3-state Potts model on the fcc lattice, with J₁, J₃, J₄ and J₅

The infinite fcc lattice consists of the integer points (x, y, z) with x + y + z even, with metric R² = x² + y² + z². Each site has one of 3 colours s, and H = Σ J δ(sᵢ, sⱼ), counting each pair once, with couplings labelled by symmetry class.

class | R² | example | pairs per site
1 | 2 | (0,0,0) to (1,1,0) | 6
3 | 6 | (0,0,0) to (2,1,1) | 12
4 | 8 | (0,0,0) to (2,2,0) | 6
5 | 10 | (0,0,0) to (3,1,0) | 12

Bound the ground-state energy per site, E₀, for (J₁, J₃, J₄, J₅) = (4, −1, 1, 1), (−4, 1, −1, 4), (8, −2, −1, 1), (12, −10, 7, 2), (12, 4, 2, 1) and (8, 6, 9, 4).

With spatial averages P = ⟨δ(sᵢ, sⱼ)⟩, the energy per site is E = 6J₁P₁ + 12J₃P₃ + 6J₄P₄ + 12J₅P₅. An inequality that holds in every state of a small cluster can be averaged over all the cluster's symmetry images. That makes it a linear constraint on these moments in any configuration, periodic or not. Below, a, b, c, … are the values on a cluster's sites, in order, and brackets give the classes of their pairs. Each step adds a constraint that the last optimum violates, and minimizes E again. The steps were picked from a wider search, with the final certificate known.

For (4, −1, 1, 1), E = 24P₁ − 12P₃ + 6P₄ + 12P₅. Term by term, E ≥ −12 at the moments (P₁, P₃, P₄, P₅) = (0, 1, 0, 0).
On the triangle a (2,0,0), b (1,1,0), c (0,−1,1) [ab in class 1; ac, bc in 3], weights 1, 1, −1 give ⟨Σ N²⟩ = 3 + 2P₁ − 4P₃ ≥ 1, or L₁ = 1 + P₁ − 2P₃ ≥ 0. Here N is the total weight of the sites of one colour, and 3 integers with a given sum have the least Σ N² when as equal as possible. It was −1 at the last optimum; now linear programming gives E ≥ −6 at (0, 1/2, 0, 0).
On the tetrahedron a (0,0,0), b (3,1,0), c (3,0,1), d (0,1,1) [ad, bc in 1; ab, ac, bd, cd in 5], unit weights give ⟨Σ N²⟩ = 4 + 4P₁ + 8P₅ ≥ 4+1+1, or L₂ = −1 + 2P₁ + 4P₅ ≥ 0. It was −1; now E ≥ −3 at (0, 1/2, 0, 1/4).
On the regular tetrahedron a (0,0,0), b (1,1,0), c (1,0,1), d (0,1,1) [all pairs in class 1], unit weights give ⟨Σ N²⟩ = 4 + 12P₁ ≥ 4+1+1, or L₃ = −1 + 6P₁ ≥ 0. It was −1; now E ≥ −1 at (1/6, 7/12, 0, 1/6).
On the regular tetrahedron a (0,0,0), b (2,2,0), c (2,0,2), d (0,2,2) [all pairs in class 4], unit weights give ⟨Σ N²⟩ = 4 + 12P₄ ≥ 4+1+1, or L₄ = −1 + 6P₄ ≥ 0. It was −1; now E ≥ 0 at (1/6, 7/12, 1/6, 1/6).
On the tetrahedron a (0,1,−1), b (0,0,0), c (3,1,0), d (1,2,1) [ab in 1; ad, bd, cd in 3; ac, bc in 5], weights 1, 1, 1, −1 give ⟨Σ N²⟩ = 4 + 2P₁ − 6P₃ + 4P₅ ≥ 1+1, or L₅ = 1 + P₁ − 3P₃ + 2P₅ ≥ 0. It was −1/4; now E ≥ 1 at (1/6, 1/2, 1/6, 1/6).
The certificate is E − 1 = L₂ + 3L₃ + L₄ + 4L₅, in which no term is negative. From above, a search of periodic cells suggests colour 1 at (0,0,0), (1,3,0), (3,3,0), (2,1,1), (1,2,1), (3,2,1), (0,0,2), (0,2,2), (2,1,3), (2,3,3); colour 2 at (0,2,0), (2,2,0), (1,0,1), (3,0,1), (0,1,1), (2,2,2), (1,3,2), (3,3,2), (1,0,3), (3,0,3), (0,1,3); otherwise colour 3, with periods (4,0,0), (0,4,0), (0,0,4) (32-site cell). Per cell 34 of 192, 182 of 384, 32 of 192 and 68 of 384 pairs are alike, and the moments are (17/96, 91/192, 1/6, 17/96), so 1 ≤ E₀ ≤ 27/16. The gap, 1/16 + 3·(1/16) + 4·(7/64) = 11/16, comes from L₂ = 1/16, L₃ = 1/16 and L₅ = 7/64. The search did not close it.
Relative to the ordering energy (a uniformly random configuration’s energy minus this one’s), 10 − 27/16 = 133/16, the gap went 165%, 92%, 56%, 32%, 20%, 8.3%, and dropping one constraint widens it to 16% (L₂), 44% (L₃), 20% (L₄) or 20% (L₅). The simpler choice of colour 1 where 2y − z ≡ 0, 4 mod 8; colour 2 for 2, 3, 7; otherwise colour 3 (8-site cell) has moments (1/6, 11/24, 1/4, 1/6), so the certificate's nonzero terms are L₄ = 1/2 and L₅ = 1/8, and it lies 1/2 + 4·(1/8) = 1 above the lower bound.

For (−4, 1, −1, 4), E = −24P₁ + 12P₃ − 6P₄ + 48P₅. With L₁ to L₅, E ≥ −30 at (1, 0, 1, 0).
On (0,0,0), (1,1,0), (−1,0,1) [ab, ac in 1; bc in 3], weights −1, 1, 1 give ⟨Σ N²⟩ = 3 − 4P₁ + 2P₃ ≥ 1, or L₆ = 1 − 2P₁ + P₃ ≥ 0. It was −1; now E ≥ −18 at (4/5, 3/5, 1, 0).
On (1,−1,0), (0,0,0), (3,1,0) [ab in 1; ac in 4; bc in 5], weights −1, 1, 1 give ⟨Σ N²⟩ = 3 − 2P₁ − 2P₄ + 2P₅ ≥ 1, or L₇ = 1 − P₁ − P₄ + P₅ ≥ 0. It was −4/5; now E ≥ −15 at (1/2, 0, 1/2, 0).
On the tetrahedron a (0,0,0), b (−1,1,0), c (2,2,0), d (1,0,1) [ab, ad in 1; bd, cd in 3; ac in 4; bc in 5], weights −1, 1, 1, 1 give ⟨Σ N²⟩ = 4 − 4P₁ + 4P₃ − 2P₄ + 2P₅ ≥ 1+1, or L₈ = 1 − 2P₁ + 2P₃ − P₄ + P₅ ≥ 0. It was −1/2; now E ≥ −14 at (2/3, 1/3, 1/3, 0).
On a (0,0,0), b (1,1,0), c (3,1,0), d (0,2,0) [ab, bd in 1; ad, bc in a further class 2, with R² = 4; ac, cd in 5], weights 1, −1, 1, 1 give ⟨Σ N²⟩ = 4 − 4P₁ + 4P₅ ≥ 1+1, or L₉ = 1 − 2P₁ + 2P₅ ≥ 0. It was −1/3; now E ≥ −12 at (1/2, 1/12, 1/6, 0).
The certificate is E + 12 = 6L₈ + 6L₉ + 30P₅. Take colour 1 where x + y − z ≡ 0 mod 3; colour 2 for 1; otherwise colour 3 (3-site cell). Per cell 9 of 18, 9 of 36, 9 of 18 and 0 of 36 pairs are alike, and the moments are (1/2, 1/4, 1/2, 0), so E₀ = −12.
Relative to the ordering energy, 10 + 12 = 22, the gap went 82%, 27%, 14%, 9.1%, 0, and dropping one constraint reopens it to 14% (L₈) or 9.1% (L₉). The simpler choice of colour 1 everywhere has moments (1, 1, 1, 1), so the certificate's nonzero terms are L₈ = 1, L₉ = 1 and P₅ = 1, and it lies 6·1 + 6·1 + 30·1 = 42 above the lower bound.

For (8, −2, −1, 1), E = 48P₁ − 24P₃ − 6P₄ + 12P₅. With L₁ to L₉, E ≥ −17/2 at (1/6, 7/12, 1, 7/24).
On (−2,0,0), (0,2,0), (1,0,1) [bc in 3; ab in 4; ac in 5], weights 1, −1, 1 give ⟨Σ N²⟩ = 3 − 2P₃ − 2P₄ + 2P₅ ≥ 1, or L₁₀ = 1 − P₃ − P₄ + P₅ ≥ 0. It was −7/24; now E ≥ −27/4 at (1/6, 7/12, 17/24, 7/24).
On the tetrahedron a (0,0,0), b (2,2,0), c (1,0,1), d (0,1,1) [ac, ad, cd in 1; bc, bd in 3; ab in 4], weights 1, −1, 1, 1 give ⟨Σ N²⟩ = 4 + 6P₁ − 4P₃ − 2P₄ ≥ 1+1, or L₁₁ = 1 + 3P₁ − 2P₃ − P₄ ≥ 0. It was −3/8; now E ≥ −5 at (1/6, 1/2, 1/2, 1/6).
On a (2,1,−1), b (0,0,0), c (2,2,0), d (1,0,1), e (0,1,1) [ac, bd, be, de in 1; ab, ad, cd, ce in 3; ae, bc in 4], weights −1, 1, −1, 1, 1 give ⟨Σ N²⟩ = 5 + 8P₁ − 8P₃ − 4P₄ ≥ 1, or L₁₂ = 1 + 2P₁ − 2P₃ − P₄ ≥ 0. It was −1/6; now E ≥ −4 at (1/6, 1/2, 1/3, 1/6).
The certificate is E + 4 = L₂ + 5L₃ + 4L₅ + 6L₁₂. Take colour 1 where 2x + z ≡ 0 mod 4; colour 2 for 3; otherwise colour 3 (4-site cell). Per cell 4 of 24, 24 of 48, 8 of 24 and 8 of 48 pairs are alike, which matches the optimum, so E₀ = −4.
Relative to the ordering energy, 10 + 4 = 14, the gap went 32%, 20%, 7.1%, 0, and dropping one constraint reopens it to 4.8% (L₂), 29% (L₃), 7.1% (L₅) or 7.1% (L₁₂). As P₃ = 1/2 + (1/6)L₂ − (1/3)L₅, any configuration within ε of E₀ has 1/2 − (1/12)ε ≤ P₃ ≤ 1/2 + (1/6)ε.

For (12, −10, 7, 2), E = 72P₁ − 120P₃ + 42P₄ + 24P₅. With L₁ to L₁₂, E ≥ −44 at (1/6, 7/12, 1/6, 7/24).
On the tetrahedron a (0,−1,−1), b (2,0,0), c (1,1,0), d (1,0,1) [bc, bd, cd in 1; ab, ac, ad in 3], weights −1, 1, 1, 1 give ⟨Σ N²⟩ = 4 + 6P₁ − 6P₃ ≥ 1+1, or L₁₃ = 1 + 3P₁ − 3P₃ ≥ 0. It was −1/4; now E ≥ −41 at (1/3, 2/3, 1/6, 1/3).
On (0,0,0), (2,2,0), (1,1,2) [ac, bc in 3; ab in 4], weights 1, 1, −1 give ⟨Σ N²⟩ = 3 − 4P₃ + 2P₄ ≥ 1, or L₁₄ = 1 − 2P₃ + P₄ ≥ 0. It was −1/6; now E ≥ −39 at (1/4, 7/12, 1/6, 1/4).
On a (0,0,0), b (2,2,0), c (0,1,1), d (1,2,1), e (2,0,2) [ac, bd, cd in 1; ad, bc, ce, de in 3; ab, ae, be in 4], weights 1, 1, −1, −1, 1 give ⟨Σ N²⟩ = 5 − 2P₁ − 8P₃ + 6P₄ ≥ 1, or L₁₅ = 2 − P₁ − 4P₃ + 3P₄ ≥ 0. It was −1/12; now E ≥ −193/5 at (7/30, 17/30, 1/6, 7/30).
On a (2,0,0), b (1,1,0), c (0,2,0), d (1,0,1), e (0,1,1), f (0,0,2), g (2,2,2) [ab, ad, bc, bd, be, ce, de, df, ef in 1; ae, bf, bg, cd, dg, eg in 3; ac, af, ag, cf, cg, fg in 4], weights 1, −1, 1, −1, −1, 1, 2 give ⟨Σ N²⟩ = 10 − 6P₁ − 18P₃ + 18P₄ ≥ 1+1, or L₁₆ = 4 − 3P₁ − 9P₃ + 9P₄ ≥ 0. It was −3/10; now E ≥ −38 at (5/24, 13/24, 1/6, 5/24).
The certificate is E + 38 = 4L₄ + 12L₅ + 22L₁₃ + 2L₁₆. Take colour 1 at (0,0,0), (0,1,1), (1,3,2), (1,2,3); colour 2 at (1,3,0), (1,2,1), (0,0,2), (0,1,3); otherwise colour 3, with periods (2,0,0), (0,4,0), (0,0,4) (16-site cell). Per cell 20 of 96, 104 of 192, 16 of 96 and 40 of 192 pairs are alike, which matches the optimum, so E₀ = −38.
Relative to the ordering energy, 6 + 38 = 44, the gap went 14%, 6.8%, 2.3%, 1.4%, 0, and dropping one constraint reopens it to 3.0% (L₄), 4.5% (L₅), 10% (L₁₃) or 1.4% (L₁₆). For general couplings the multipliers are (3J₁ + 6J₃ + 4J₄ + 6J₅)/4 on L₄, 6J₅ on L₅, (3J₁ − 2J₃ − 6J₅)/2 on L₁₃ and (−J₁ − 2J₃ − 2J₅)/2 on L₁₆. Varying J₃ alone, the proof holds for −38/3 ≤ J₃ ≤ −8.

For (12, 4, 2, 1), E = 72P₁ + 48P₃ + 12P₄ + 12P₅. With L₁ to L₁₆, E ≥ 16 at (1/6, 0, 1/6, 1/6).
On the sites of L₁₃, unit weights give ⟨Σ N²⟩ = 4 + 6P₁ + 6P₃ ≥ 4+1+1, or L₁₇ = −1 + 3P₁ + 3P₃ ≥ 0. It was −1/2; now E ≥ 24 at (1/6, 1/6, 1/6, 1/6).
On a (0,0,0), b (2,2,0), c (1,0,1), d (0,1,1), e (1,1,2) [ac, ad, cd, ce, de in 1; ae, bc, bd, be in 3; ab in 4], unit weights give ⟨Σ N²⟩ = 5 + 10P₁ + 8P₃ + 2P₄ ≥ 4+4+1, or L₁₈ = −2 + 5P₁ + 4P₃ + P₄ ≥ 0. It was −1/3; now E ≥ 28 at (1/6, 1/6, 1/2, 1/6).
On a (1,0,−1), b (0,1,−1), c (1,−1,0), d (2,0,0), e (−1,1,0), f (0,2,0), g (0,−1,1), k (−1,0,1), l (2,1,1), m (1,2,1), o (0,0,2), p (1,1,2) [ab, ac, ad, be, bf, cd, cg, dl, ef, ek, fm, gk, go, ko, lm, lp, mp, op in 1; ae, af, ag, al, bc, bd, bk, bm, ck, cl, co, dg, dm, dp, eg, em, eo, fk, fl, fp, gp, kp, lo, mo in 3; ak, am, bg, bl, ce, cp, df, do, ep, fo, gl, km in 4; ao, ap, bo, bp, cf, cm, de, dk, el, fg, gm, kl in 5], unit weights give ⟨Σ N²⟩ = 12 + 36P₁ + 48P₃ + 24P₄ + 24P₅ ≥ 16+16+16, or L₁₉ = −3 + 3P₁ + 4P₃ + 2P₄ + 2P₅ ≥ 0. It was −1/2; now E ≥ 31 at (1/6, 1/6, 1/2, 5/12).
The certificate is E − 31 = 5L₃ + 8L₁₇ + 6L₁₉. Take colour 1 where 6x + z ≡ 0, 1, 3, 10 mod 12; colour 2 for 6, 8, 9, 11; otherwise colour 3 (12-site cell). Per cell 12 of 72, 24 of 144, 48 of 72 and 36 of 144 pairs are alike, and the moments are (1/6, 1/6, 2/3, 1/4), so E₀ = 31.
Relative to the ordering energy, 48 − 31 = 17, the gap went 88%, 41%, 18%, 0, and dropping one constraint reopens it to 18% (L₃), 16% (L₁₇) or 18% (L₁₉). The simpler choice of colour 1 at (0,0,0), (0,0,2); colour 2 at (1,1,0), (0,1,1), (1,1,2); otherwise colour 3, with periods (0,2,0), (2,0,2), (2,0,−2) (8-site cell) has moments (1/6, 1/6, 5/6, 1/6), so the certificate's nonzero term is L₁₉ = 1/6, and it lies 6·(1/6) = 1 above the lower bound.

For (8, 6, 9, 4), E = 48P₁ + 72P₃ + 54P₄ + 48P₅. With L₁ to L₁₉, E ≥ 54 at (1/2, 7/24, 1/6, 0).
On a (0,0,−2), b (0,−2,0), c (−2,0,0), d (1,1,0), e (1,0,1), f (0,1,1), with [ab] for δ(a, b), add these lines, whose means follow the arrows:
  [de] + [df] + [ef] → 3P₁
  2([ad] + [be] + [cf]) → 6P₃
  3([ab] + [ac] + [bc]) → 9P₄
  2([ae] + [af] + [bd] + [bf] + [cd] + [ce]) → 12P₅
Over 3⁶ states the least sum is 6, so L₂₀ = −2 + P₁ + 2P₃ + 3P₄ + 4P₅ ≥ 0. It was −5/12; now E ≥ 941/17 at (59/102, 8/51, 1/6, 31/204).
On the tetrahedron a (1,−1,0), b (0,2,0), c (−1,0,1), d (2,1,1) [ac, ad, bc, bd in 3; ab, cd in 5], unit weights give ⟨Σ N²⟩ = 4 + 8P₃ + 4P₅ ≥ 4+1+1, or L₂₁ = −1 + 4P₃ + 2P₅ ≥ 0. It was −7/102; now E ≥ 499/9 at (5/9, 19/108, 1/6, 4/27).
On a (1,0,−1), b (1,−1,0), c (2,0,0), d (−1,1,0), e (0,2,0), f (−1,0,1), g (0,1,1), k (1,2,1), l (0,0,2), m (1,1,2) [ab, ac, bc, de, df, dg, eg, ek, fg, fl, gk, gl, gm, km, lm in 1; ad, ae, ag, bf, bg, bl, cg, ck, cm, dk, dl, ef, em, fm, kl in 3; af, ak, bd, bm, ce, cl, dm, el, fk in 4; al, am, be, bk, cd, cf in 5], weights 1, 1, 1, 1, 1, 1, −1, 1, 1, 1 give ⟨Σ N²⟩ = 10 + 6P₁ + 18P₃ + 18P₄ + 12P₅ ≥ 9+9+4, or L₂₂ = −2 + P₁ + 3P₃ + 3P₄ + 2P₅ ≥ 0. It was −13/108; now E ≥ 391/7 at (19/42, 11/42, 1/6, 11/84).
The certificate is E − 391/7 = L₄ + (96/7)L₁₉ + (24/7)L₂₀ + (24/7)L₂₂. Take colour 1 where 3y + 2z ≡ 0, 1, 5, 8 mod 12; colour 2 for 3, 4, 6, 11; otherwise colour 3 (12-site cell). Per cell 19 of 72, 52 of 144, 12 of 72 and 31 of 144 pairs are alike, and the moments are (19/72, 13/36, 1/6, 31/144), so 391/7 ≤ E₀ ≤ 58. The gap, (24/7)·(25/72) + (24/7)·(5/18) = 15/7, comes from L₂₀ = 25/72 and L₂₂ = 5/18. The search did not close it.
Relative to the ordering energy, 74 − 58 = 16, the gap went 25%, 17%, 16%, 13%, and dropping one constraint widens it to 18% (L₄), 70% (L₁₉), 19% (L₂₀) or 16% (L₂₂). The simpler choice of colour 1 where 2y − z ≡ 0, 4 mod 8; colour 2 for 2, 3, 7; otherwise colour 3 (8-site cell) has moments (1/6, 11/24, 1/4, 1/6), so the certificate's nonzero terms are L₄ = 1/2, L₁₉ = 1/6, L₂₀ = 1/2 and L₂₂ = 5/8, and it lies 1/2 + (96/7)·(1/6) + (24/7)·(1/2) + (24/7)·(5/8) = 93/14 above the lower bound.

The searches whose results were kept took 2 s.